Chiral XY chain with a biquadratic coupling in the potential 1.5(1 − cos x) + 0.8(1 − cos 2x)

An infinite classical chain has planar spins at angles xᵢ, and H = Σ [W(xᵢ₊₁ − xᵢ) + V(xᵢ)], with W(d) = 1 − cos(d − a) + 0.5(1 − cos 2d) and V(x) = 1.5(1 − cos x) + 0.8(1 − cos 2x). Bound the least energy per site, E₀, over all configurations and mean twists, for a = 45°, 55°, 80°, 120°, 140° and 155°.

Bounds are rounded outwards (lower ones down, upper ones up) after allowing for numerical error, so even a round value can move by one in the last place. Gaps come from the printed bounds.

Give the link from x to y the energy W(y − x) + (V(x) + V(y))/2 + u(y) − u(x). For any bounded u the last two terms telescope, so the cheapest link bounds E₀ from below. The symmetry (x, y) → (−y, −x) allows an odd u, so take u = Σ bₘ sin mx, with m = 1 to n. A linear program chooses the bₘ, and interval arithmetic on a refined grid, with a bound on the curvature between its points, proves each minimum. By periodicity only |y − x − a| ≤ π matters.

For a = 45°, the trial state, from a search of periodic ones, has every x = 0°. It gives E₀ ≤ 0.29290, while states with mean steps of 72° and 51.4° lie 381% and 410% higher (such comparisons use unrounded energies, and omit rivals with periods over 7 sites, which can lie closer or slightly lower). With u = 0 a cheapest link runs from about −5° to 5°, and changes sin x by 0.17, which a chain cannot do on average. Percentages are relative to the upper bound.

n | bₘ | lower bound | gap
0 | – | 0.2287 | 22%
1 | 0.7 | 0.29288 | 0.0068%

For a = 55°, the trial state has every x = 0°. It gives E₀ ≤ 0.42643, while states with mean steps of 72° and 51.4° lie 233% and 259% higher. With u = 0 a cheapest link runs from about −6° to 6°, and changes sin x by 0.21.

n | bₘ | lower bound | gap
0 | – | 0.3374 | 21%
1 | 0.8 | 0.42637 | 0.014%

For a = 80°, the trial state has every x = 0°. It gives E₀ ≤ 0.82636, while states with mean steps of 72° and 51.4° lie 78% and 102% higher. With u = 0 a cheapest link runs from about −8° to 8°, and changes sin x by 0.28.

n | bₘ | lower bound | gap
0 | – | 0.682 | 17%
1 | 1.0 | 0.82631 | 0.0061%

For a = 120°, the trial state has every x = 0°. It gives E₀ ≤ 1.50001, while states with mean steps of 72° and 51.4° lie 8.6% and 33% higher. With u = 0 a cheapest link runs from about −9° to 9°, and changes sin x by 0.31.

n | bₘ | lower bound | gap
0 | – | 1.360 | 9.3%
1 | 0.86 | 1.49999 | 0.0013%

For a = 140°, the trial state takes x = 7.4°, 180°, 352.6° and repeats 360° further on, a mean step of 120°. It gives E₀ ≤ 1.68935, while states with mean steps of 102.9° and 90° lie 0.44% and 0.78% higher. With u = 0 a cheapest link runs from about 3° to 172°, and changes sin x by 0.087.

n | bₘ | lower bound | gap
0 | – | 1.6731 | 0.96%
1 | 0.07 | 1.6762 | 0.78%
2 | 0.152, −0.060 | 1.68918 | 0.010%

For a = 155°, the trial state takes x = 0°, 180° and repeats 360° further on, a mean step of 180°. It gives E₀ ≤ 1.59370, while states with mean steps of 154.3° and 144° lie 2.1% and 2.9% higher. With u = 0 a cheapest link runs from about 2° to 175°, and changes sin x by 0.052. A step is skipped if the linear program's unrounded optimum gains under 0.1% on the step before.

n | bₘ | lower bound | gap
0 | – | 1.5684 | 1.6%
1 | – | gains under 0.1% | –
2 | 0, −0.2 | 1.59361 | 0.0056%

The lower bounds took 2 s.